Lehmann's bounds on three ¹A₁ levels of Be₂Li⁹⁺ (isosceles triangle with apex angle 90°, R = 0.8 bohr)

Two electrons move in the continuum around fixed nuclei: Be(1) and Be(2) are each a distance R from Li, at an angle of 90°, where R = 0.8. In atomic units Ĥ = h₁ + h₂ + 1/r₁₂, with h = −∇²/2 − 4/r_Be(1) − 3/r_Li − 4/r_Be(2). Energies omit the nuclear repulsion, 2·12/0.8 + 16/1.1314 ≈ 44.142. The point group is C2v, with Be(1) at (0, 0.57, −0.15), Li at (0, 0, 0.41) and Be(2) at (0, −0.57, −0.15). In the sector ¹A₁ (totally symmetric), the levels are E₀ ≤ E₁ ≤ …, with each multiplet counted once. Enclose the lowest few together.

Energy bounds are rounded outwards (lower ones and ρ down, upper ones up), and certified gaps are rounded up. Heights above E₀ and their percentages come from the printed bounds.

The states of h below −3.05 are counted by the eigenvalues above 1 of its Birman–Schwinger kernel. Expanding that in 1950 Sturmians, with a bound on the rest, shows that eigenvalue number 29 is at most 0.969, so there are only 28: 12×a₁ + 7×b₂ + 6×b₁ + 3×a₂. Gaussian orbitals |i⟩ approximate those, and 2×b₁ + 4×a₁ + 3×b₂ + a₂ more allow for correlation. Bounds on their residuals prove h ≥ Σ eᵢ|i⟩⟨i| − 3.05(1 − P), where P projects on all 38. These are the main ones used below, with their radius about the centre of charge, their mean inverse distance from each kind of centre (which shows where they sit) and their e:

orbital | √⟨r²⟩ | ⟨1/r_Be(1)⟩ | ⟨1/r_Li⟩ | e
1a₁ | 0.589 | 2.12 | 1.98 | −16.701
1b₂ | 0.693 | 2.61 | 1.28 | −14.734
2a₁ | 0.685 | 1.65 | 2.90 | −12.059
3a₁ | 0.92 | 1.41 | 1.15 | −8.043
4a₁ | 1.2 | 1.02 | 0.97 | −7.013
5a₁ | 1.2 | 0.93 | 1.15 | −5.816

Without repulsion a configuration has its bare energy, the sum of its e. A state with an electron outside P is only known to lie above −16.701 − 3.05 = −19.751, a ceiling on every bound from these orbitals. Bazley's projection restores part of the repulsion: by Cauchy–Schwarz, 1/r₁₂ is at least the operator that is (Q r₁₂ Q)⁻¹ on a set Q of configurations and 0 elsewhere, so that replacement lowers every level.

Alone in Q, a configuration is lifted by 1/⟨r₁₂⟩, which is less than its true ⟨1/r₁₂⟩, while the others stay at their bare energies. The lowest few are:

sector | configuration | bare | ⟨r₁₂⟩ | bare + 1/⟨r₁₂⟩ | ⟨1/r₁₂⟩
¹A₁ | (1a₁)² | −16.701 − 16.701 = −33.402 | 0.7596 | −32.09 | 1.75
¹A₁ | (1b₂)² | −14.734 − 14.734 = −29.468 | 0.8525 | −28.29 | 1.82
¹A₁ | 1a₁ 2a₁ | −16.701 − 12.059 = −28.760 | 0.7336 | −27.40 | 1.93
¹A₁ | 1a₁ 3a₁ | −16.701 − 8.043 = −24.744 | 0.9681 | −23.71 | 1.44
¹A₁ | (2a₁)² | −12.059 − 12.059 = −24.118 | 0.8330 | −22.92 | 1.74
¹A₁ | 1a₁ 4a₁ | −16.701 − 7.013 = −23.714 | 1.261 | −22.92 | 1.04
¹A₁ | 1a₁ 5a₁ | −16.701 − 5.816 = −22.517 | 1.247 | −21.72 | 1.00

That projection supplies a ρ ≤ Eₙ. Take the lowest n Ritz functions ψ of K correlated Gaussians, with upper bounds λ and residuals r = (Ĥ − λ)ψ. If their matrix of (Ĥ − x)(Ĥ − ρ) has k negative eigenvalues, then at least k levels lie between x and ρ, so Eₙ₋ₖ > x. That is Lehmann's bound. Even with half its kinetic energy, h is certified to stay above −26. So with T the electrons' kinetic energy and any s > 0, Ĥ + c ≥ (T + s)/2 for c = 52 + s/2. Dividing the product by Ĥ + c gives a weighted bound, in which (ρ + c)μ takes the place of ‖r‖² when x is near λ, for a certified μ ≥ 2⟨r|(T + s)⁻¹|r⟩. For comparison, "one by one" estimates the gap from applying that to single functions from the top down, each taking as its ρ the better of the result for the level above and Bazley's bound on it.

¹A₁ has 16·17/2 (a₁⊗a₁) + 10·11/2 (b₂⊗b₂) + 8·9/2 (b₁⊗b₁) + 4·5/2 (a₂⊗a₂) = 237 configurations. With Q made from the lowest orbitals:

orbitals | size of Q | E₀ ≥ | E₁ ≥ | E₂ ≥ | E₃ ≥
1 | 1 | −32.086 | −29.468 | −28.760 | −24.744
2 | 2 | −32.005 | −28.760 | −28.146 | −24.744
3 | 4 | −31.976 | −28.163 | −27.163 | −24.744
4 | 5 | −31.970 | −28.161 | −27.163 | −24.744
6 | 12 | −31.935 | −28.117 | −27.144 | −23.640
9 | 18 | −31.929 | −28.091 | −27.118 | −23.630
13 | 34 | −31.922 | −28.087 | −27.076 | −23.620
28 | 133 | −31.909 | −28.067 | −27.044 | −23.562
33 | 184 | −31.877 | −28.034 | −26.996 | −23.477
38 | 237 | −31.850 | −27.985 | −26.892 | −23.468

Take n = 3, ρ = −23.468, s = 10 and c = 57. In brackets is each Ritz value's gap to its weighted lower bound, with both rounded outwards:

K | λ₀ | λ₁ | λ₂ | seconds
12 | −31.671 (0.884) | −27.729 (2.130) | −26.525 (3.059) | 0.8
24 | −31.751 (0.281) | −27.849 (0.607) | −26.652 (0.969) | 1.6
48 | −31.775 (0.053) | −27.879 (0.113) | −26.689 (0.212) | 4.4
96 | −31.7799 (0.0084) | −27.885 (0.017) | −26.697 (0.034) | 14
192 | −31.78069 (0.00094) | −27.8859 (0.0021) | −26.6990 (0.0038) | 44
384 | −31.78076 (0.00012) | −27.88601 (0.00026) | −26.69917 (0.00052) | 150

At K = 384, the certified gaps compare with the estimates from the matrix's diagonal alone:

level | ‖r‖²/(ρ − λ) | unweighted gap | μ(ρ + c)/(ρ − λ) | weighted gap | one by one
E₀ | 1.51/8.31276 ≈ 0.18 | 0.19 | 2.63×10⁻⁵·33.532/8.31276 ≈ 0.00011 | 0.00012 | 0.00020
E₁ | 1.94/4.41801 ≈ 0.44 | 0.44 | 3.38×10⁻⁵·33.532/4.41801 ≈ 0.00026 | 0.00026 | 0.00086
E₂ | 1.68/3.23117 ≈ 0.52 | 0.52 | 4.91×10⁻⁵·33.532/3.23117 ≈ 0.00051 | 0.00052 | 0.00051

level | leading configurations (uncertified) | best enclosure | height above E₀
E₀ | (1a₁)² 97% | [−31.78088, −31.78076] | —
E₁ | (1b₂)² 77%, 1a₁ 2a₁ 19% | [−27.88627, −27.88601] | [3.89449, 3.89487] (±0.0049%)
E₂ | 1a₁ 2a₁ 78%, (1b₂)² 19% | [−26.69969, −26.69917] | [5.08107, 5.08171] (±0.0063%)